The 5fπ level of BHe⁶⁺ at R = 1.2 bohr

An electron in ℝ³ has H = −½Δ − 5/r_A − 2/r_B in atomic units, with A and B fixed 1.2 apart. In ξ = (r_A+r_B)/1.2 and η = (r_B−r_A)/1.2, 5fπ has axial angular momentum m = 1, one node in ξ and 2 nodes in η. We enclose the 5fπ eigenvalue E.

Bounds are rounded outwards (lower ones down, upper ones up). Gaps and percentages come from the printed numbers, unless stated otherwise.

At R = 0 the level is the 5f state of charge 7, at −49/50. 3pπ, 4dπ and 5fπ never cross, so at large R they end at −25/18 (n = 3 on A), −25/32 (n = 4 on A) and −1/2 (n = 5 on A), 5fπ with parabolic numbers n₁ = 1, n₂ = 2. The united-atom series −49/50 − (7/375)R² estimates −1.0069, without proof.

With E = −(25/18)p², 2r_Ar_B(H−E) splits into
X = −∂(ξ²−1)∂ + 1/(ξ²−1) + p²(ξ²−1) − 8.4ξ on ξ > 1 and Y = −∂(1−η²)∂ + 1/(1−η²) + p²(1−η²) − 3.6η on |η| < 1.
Let α be X's second eigenvalue, and β Y's third. Both grow with p, and they cancel at the p of 5fπ. So any p and λ with α ≥ λ ≥ −β prove E ≥ −(25/18)p², and the reverse inequalities prove the reverse.

For a lower bound take p = 0.855 and λ = −12.4, and put ν = 8.4/2p = 280/57 and x = 1.71(ξ−1). Expand in Laguerre functions, f = √x e^(−x/2) Σ cₖLₖ⁽¹⁾(x), whose squared norms go as the binomials C(k+1,1). X is the diagonal 3.42(k+1) − ν(ν−1) − 8.4, plus D†D with D = x d/dx + x/2 − 223/57, minus 0.855/(x+3.42). D†D is a sum of squares that link neighbouring k. The last term is −1/4 plus more squares, since f²x/(x+3.42) is the minimum of (f−d)² + xd²/3.42 over a second series d with coefficients dₖ. Dropping the squares that reach k ≥ 4 can only lower X + 12.4. It leaves a diagonal tail ≥ 1.63 and this form, exact in the proof and rounded here:
−12.05c₀² − 17.26c₁² − 15.62c₂² − 7.153c₃² + (3.412c₀ + 2c₁)² + 2(2.412c₁ + 3c₂)² + 3(1.412c₂ + 4c₃)² + 0.25(c₀ − d₀)² + 0.5(c₁ − d₁)² + 0.75(c₂ − d₂)² + (c₃ − d₃)² + 0.1462(d₀ − d₁)² + 0.4386(d₁ − d₂)² + 0.8772(d₂ − d₃)².
Gaussian elimination, here and below on the exact form, gives the pivots 0.396 (d₀), −0.312 (c₀), 1.06 (d₁), 142 (c₁), 1.88 (d₂), 7.41 (c₂), 1.45 (d₃), 3.04 (c₃). Each negative one counts an eigenvalue under λ, and with one negative pivot, α ≥ −12.4.

On series Σ (2l+1)uₗPₗ⁽¹⁾(η) of associated Legendre functions, Y − 12.4 has the form Σ C(l+1,2)[(2l+1)(l²+l−16)uₗ² + 3.6(l+2)(uₗ−uₗ₊₁)² + 0.731025(l+2)(l+3)(uₗ−uₗ₊₂)²/(2l+3)]. Dropping the squares that reach l ≥ 7 leaves a tail ≥ 40 and this symmetric 6×6 band matrix:
l | diagonal | to l+1 | to l+2 | pivot
1 | −29.45 | −10.8 | −1.754 | −29.4
2 | −89.73 | −43.2 | −6.266 | −85.8
3 | −0.4250 | −108 | −14.62 | 20.8
4 | 718.2 | −216 | −27.91 | 190
5 | 2919 | −378 | – | 2465
6 | 7504 | – | – | 7428
With 2 negative pivots, β ≥ 12.4 and E ≥ −(25/18)(0.855)² ≥ −1.016.

For an upper bound keep every square, but set the coefficients with k ≥ 4 or l ≥ 7 to zero, which can only raise α and β. At p = 0.848, λ = −12.55 and ν = 525/106, X + 12.55 gives
−12.29c₀² − 17.79c₁² − 16.51c₂² − 8.439c₃² + (3.453c₀ + 2c₁)² + 2(2.453c₁ + 3c₂)² + 3(1.453c₂ + 4c₃)² + 4(0.4528c₃)² + 0.25(c₀ − d₀)² + 0.5(c₁ − d₁)² + 0.75(c₂ − d₂)² + (c₃ − d₃)² + 0.1474(d₀ − d₁)² + 0.4422(d₁ − d₂)² + 0.8844(d₂ − d₃)² + 1.474d₃²,
with pivots 0.397 (d₀), −0.271 (c₀), 1.07 (d₁), 167 (c₁), 1.88 (d₂), 7.06 (c₂), 2.93 (d₃), −1.69 (c₃), so α < −12.55. Y − 12.55 gives Σ C(l+1,2)[(2l+1)(l²+l−16.15)uₗ² + 3.6(l+2)(uₗ−uₗ₊₁)² + 0.719104(l+2)(l+3)(uₗ−uₗ₊₂)²/(2l+3)]:
l | diagonal | to l+1 | to l+2 | pivot
1 | −29.92 | −10.8 | −1.726 | −29.9
2 | −92.09 | −43.2 | −6.164 | −88.2
3 | −6.992 | −108 | −14.38 | 13.7
4 | 704.1 | −216 | −27.46 | −103
5 | 2940 | −378 | – | 3963
6 | 8140 | – | – | 8126
With 3 negative pivots, β < 12.55 and E < −0.998.

Keeping N Laguerre and L Legendre terms, and tuning p, gives these bounds on E. The spreads are the distances between the two bounds on α, and on β, at the true p.
N | L | α spread | β spread | lower | upper | gap/(−E) | time
0 | 0 | – | – | −1.93 | none | – | 5 ms
3 | 4 | 3 | 0.4 | −1.10 | −0.93 | 17% | 7 ms
4 | 6 | 0.02 | 0.0003 | −1.0054 | −1.0043 | 0.11% | 6 ms
5 | 6 | 0.0002 | 0.0003 | −1.005266 | −1.005235 | 0.0031% | 6 ms
6 | 8 | 1×10⁻⁵ | 2×10⁻⁸ | −1.00524625 | −1.00524548 | 7.7×10⁻⁵% | 6 ms
8 | 8 | 2×10⁻⁷ | 2×10⁻⁸ | −1.005246071 | −1.005246059 | 1.2×10⁻⁶% | 8 ms
The first row, with no squares, solves 8p + 4.2/p − 17.64/p² = 0.25. With long cuts but one whole group of squares omitted, the bound is −1.49 without D†D (48% too low), −1.30 without 3.6(1−η) (29% too low), −1.030 without p²(1−η²) (2.5% too low) and −1.0131 without the differences of the dₖ (0.78% too low). The estimate −1.0069 was 0.16% too low.

Uncertified, the eigenfunctions of X and Y for 5fπ have ⟨ξ⟩ = 4.094, ⟨ξ²⟩ = 23.57, ⟨η⟩ = −0.060 and ⟨η²⟩ = 0.463. So ⟨1/r_A⟩ = (5/3)(4.094 − 0.060)/(23.57 − 0.463) = 0.291, ⟨1/r_B⟩ = (5/3)(4.094 + 0.060)/(23.57 − 0.463) = 0.300. Their unrounded values give ⟨−½Δ⟩ = 1.05 and, by the virial theorem, dE/dR = −0.037.

Stretching BHe⁶⁺ in 5fπ, cuts that reach a gap of 0.01% before rounding give:
R | p | N | L | E
0.6 | 0.42 | 7 | 5 | [−0.98676, −0.98670]
1.2 | 0.85 | 5 | 6 | [−1.0053, −1.0052]
2 | 1.4 | 5 | 7 | [−1.0299, −1.0298]
3 | 2.1 | 4 | 8 | [−1.0242, −1.0240]
5 | 3.4 | 4 | 9 | [−0.93159, −0.93150]
10 | 6.0 | 5 | 12 | [−0.72009, −0.72005]
At R = 2 the level is below both its limits, so neither −49/50 nor −1/2 bounds it from below.